A bound from hypervirial identities for a quartic-plus-sextic potential in two dimensions

(a) A particle in two dimensions has H = −∇² + V with V = r⁶/2 + r⁴ (ħ²/2m = 1). E₀ is its lowest energy with angular momentum ℓ = 2. Bound E₀ from below using only the relations between the moments of an eigenstate.
(b) As in (a), with V = r⁶/2 + 2r⁴.
(c) As in (a), with V = r⁶/2 + 4r⁴.

Bounds are rounded outwards (lower ones down, upper ones up). Gaps and percentages come from the rounded numbers as printed.

(a) Writing ψ = r²e^(2iθ)f(r) makes f a radial function in 6 dimensions, with ∇²f = f″ + 5f′/r and weight r⁵.

In an eigenstate the commutator of H with rⁿ⁺¹ d/dr averages to zero. Eliminating f′² by the equation of motion leaves E⟨rⁿ⟩ = ⟨rⁿV + rⁿ⁺¹V′/(2n + 2)⟩ − (n(n − 4)(n + 4)/(4(n + 1)))⟨rⁿ⁻²⟩. A combination of these reads E⟨w⟩ = ⟨wU⟩, and if its weight w(r) is positive then E ≥ inf U.

Here
  n = 2: E⟨r²⟩ = ⟨r⁸ + 5r⁶/3 + 2⟩
The weight w = r² gives wU = r⁸ + 5r⁶/3 + 2, and
  r²(U − 4) = r⁸ + 5r⁶/3 − 4r² + 2 = r²(r² − 2/3)²(r² + 3) + (32/9)(r² − 3/4)² ≥ 0
so E₀ ≥ 4.

Add
  n = 4: E⟨r⁴⟩ = ⟨4r¹⁰/5 + 7r⁸/5⟩
  n = 6: E⟨r⁶⟩ = ⟨5r¹²/7 + 9r¹⁰/7 − 30r⁴/7⟩
The weight w = r⁶ − 4r⁴ + 9r²/2 = r²(r² − 2)² + r²/2 gives wU = 5r¹²/7 − 67r¹⁰/35 − 11r⁸/10 + 15r⁶/2 − 30r⁴/7 + 9, and
  r²(2r⁴ − 8r² + 9)(U − 11/2) = 10r¹²/7 − 134r¹⁰/35 − 11r⁸/5 + 4r⁶ + 248r⁴/7 − 99r²/2 + 18 = (r² − 3/4)²[(r² − 2)²(10r⁴/7 + 141r²/35 + 1363/280) + r²/140 + 877/70] + 6789r⁴/4480 + 123r²/320 ≥ 0
so E₀ ≥ 11/2 = 5.5.

Upper bound. The mean energy of any trial state is at least E₀. The state f = e^(−ar²/2) has ⟨rⁿ⁺²⟩/⟨rⁿ⟩ = (n + 6)/(2a), and kinetic energy 3a. So ⟨H⟩ = 3a + 30/a³ + 12/a², which has a minimum near a = 2.68, and a = 5/2 gives E₀ ≤ 15/2 + 48/25 + 48/25 = 567/50 = 11.34.

A more flexible state does better. Take f = (1 + 5r²/4)φ with φ = e^(−7r²/4), so that f′/φ = −35r³/8 − r. Averaging over the normalized φ², ⟨rⁿ⁺²⟩/⟨rⁿ⟩ = (n + 6)/7, so ⟨r²⟩ = 6/7, ⟨r⁴⟩ = 48/49, ⟨r⁶⟩ = 480/343, ⟨r⁸⟩ = 5760/2401 and ⟨r¹⁰⟩ = 11520/2401. Then
  norm = ⟨25r⁴/16 + 5r²/2 + 1⟩ = 75/49 + 15/7 + 1 = 229/49
  kinetic = ⟨1225r⁶/64 + 35r⁴/4 + r²⟩ = 375/14 + 60/7 + 6/7 = 507/14
  potential = ⟨25r¹⁰/32 + 45r⁸/16 + 3r⁶ + r⁴⟩ = 9000/2401 + 16200/2401 + 1440/343 + 48/49 = 768/49
and E₀ ≤ (507/14 + 768/49)/(229/49) = 5085/458 < 11.103.

So 5.500 ≤ E₀ ≤ 11.103, a gap of 51% of the height above the bottom of the well. Numerically (uncertified) E₀ ≈ 11.0661. On the same scale the lower bounds 4.000 and 5.500 miss it by 64% and 50%, and the upper bounds 11.340 and 11.103 by 2.5% and 0.33%.

(b) Here
  n = 2: E⟨r²⟩ = ⟨r⁸ + 10r⁶/3 + 2⟩
The weight w = r² gives wU = r⁸ + 10r⁶/3 + 2, and
  r²(U − 14/3) = r⁸ + 10r⁶/3 − 14r²/3 + 2 = r²(r² − 2/3)²(r² + 14/3) + (52/9)(r² − 7/12)² + 11/324 ≥ 0
so E₀ ≥ 14/3 > 4.66.

Add
  n = 4: E⟨r⁴⟩ = ⟨4r¹⁰/5 + 14r⁸/5⟩
  n = 6: E⟨r⁶⟩ = ⟨5r¹²/7 + 18r¹⁰/7 − 30r⁴/7⟩
The weight w = r⁶ − 7r⁴/2 + 7r²/2 = r²(r² − 7/4)² + 7r²/16 gives wU = 5r¹²/7 − 8r¹⁰/35 − 63r⁸/10 + 35r⁶/3 − 30r⁴/7 + 7, and
  r²(2r⁴ − 7r² + 7)(U − 20/3) = 10r¹²/7 − 16r¹⁰/35 − 63r⁸/5 + 10r⁶ + 800r⁴/21 − 140r²/3 + 14 = (r² − 2)²[(r² − 2/3)²(10r⁴/7 + 97r²/14 + 5725/1288) + (6724/1449)(r² − 47/82)²] + 7r¹⁰/30 + 1091r⁸/840 ≥ 0
so E₀ ≥ 20/3 > 6.66.

Upper bound. The state f = e^(−ar²/2) has ⟨rⁿ⁺²⟩/⟨rⁿ⟩ = (n + 6)/(2a), and kinetic energy 3a. So ⟨H⟩ = 3a + 30/a³ + 24/a², which has a minimum near a = 2.97, and a = 3 gives E₀ ≤ 9 + 10/9 + 8/3 = 115/9 < 12.78.

So 6.66 ≤ E₀ ≤ 12.78, a gap of 49% of the height above the bottom of the well. Numerically (uncertified) E₀ ≈ 12.595. On the same scale the lower bounds 4.66 and 6.66 miss it by 63% and 47%, and the upper by 1.5%.

(c) Here
  n = 2: E⟨r²⟩ = ⟨r⁸ + 20r⁶/3 + 2⟩
The weight w = r² gives wU = r⁸ + 20r⁶/3 + 2, and
  r²(U − 11/2) = r⁸ + 20r⁶/3 − 11r²/2 + 2 = (r² − 1/2)²(r⁴ + 23r²/3 + 89/12) + 7/48 ≥ 0
so E₀ ≥ 11/2 = 5.5.

Add
  n = 4: E⟨r⁴⟩ = ⟨4r¹⁰/5 + 28r⁸/5⟩
  n = 6: E⟨r⁶⟩ = ⟨5r¹²/7 + 36r¹⁰/7 − 30r⁴/7⟩
The weight w = r⁶ − 3r⁴ + 5r²/2 = r²(r² − 3/2)² + r²/4 gives wU = 5r¹²/7 + 96r¹⁰/35 − 143r⁸/10 + 50r⁶/3 − 30r⁴/7 + 5, and
  r²(2r⁴ − 6r² + 5)(U − 133/16) = 10r¹²/7 + 192r¹⁰/35 − 143r⁸/5 + 401r⁶/24 + 2313r⁴/56 − 665r²/16 + 10 = (r² − 1/2)²[r²(r² − 3/2)²(10r²/7 + 56/5) + (292/35)(r² − 2)² + 133r²/120 + 42767/6720] + (1/64)(r² − 137/70)² + 23/3675 ≥ 0
so E₀ ≥ 133/16 > 8.31.

Upper bound. The state f = e^(−ar²/2) has ⟨rⁿ⁺²⟩/⟨rⁿ⟩ = (n + 6)/(2a), and kinetic energy 3a. So ⟨H⟩ = 3a + 30/a³ + 48/a², which has a minimum near a = 3.44, and a = 7/2 gives E₀ ≤ 21/2 + 240/343 + 192/49 = 10371/686 < 15.12.

So 8.31 ≤ E₀ ≤ 15.12, a gap of 46% of the height above the bottom of the well. Numerically (uncertified) E₀ ≈ 14.944. On the same scale the lower bounds 5.50 and 8.31 miss it by 63% and 44%, and the upper by 1.2%.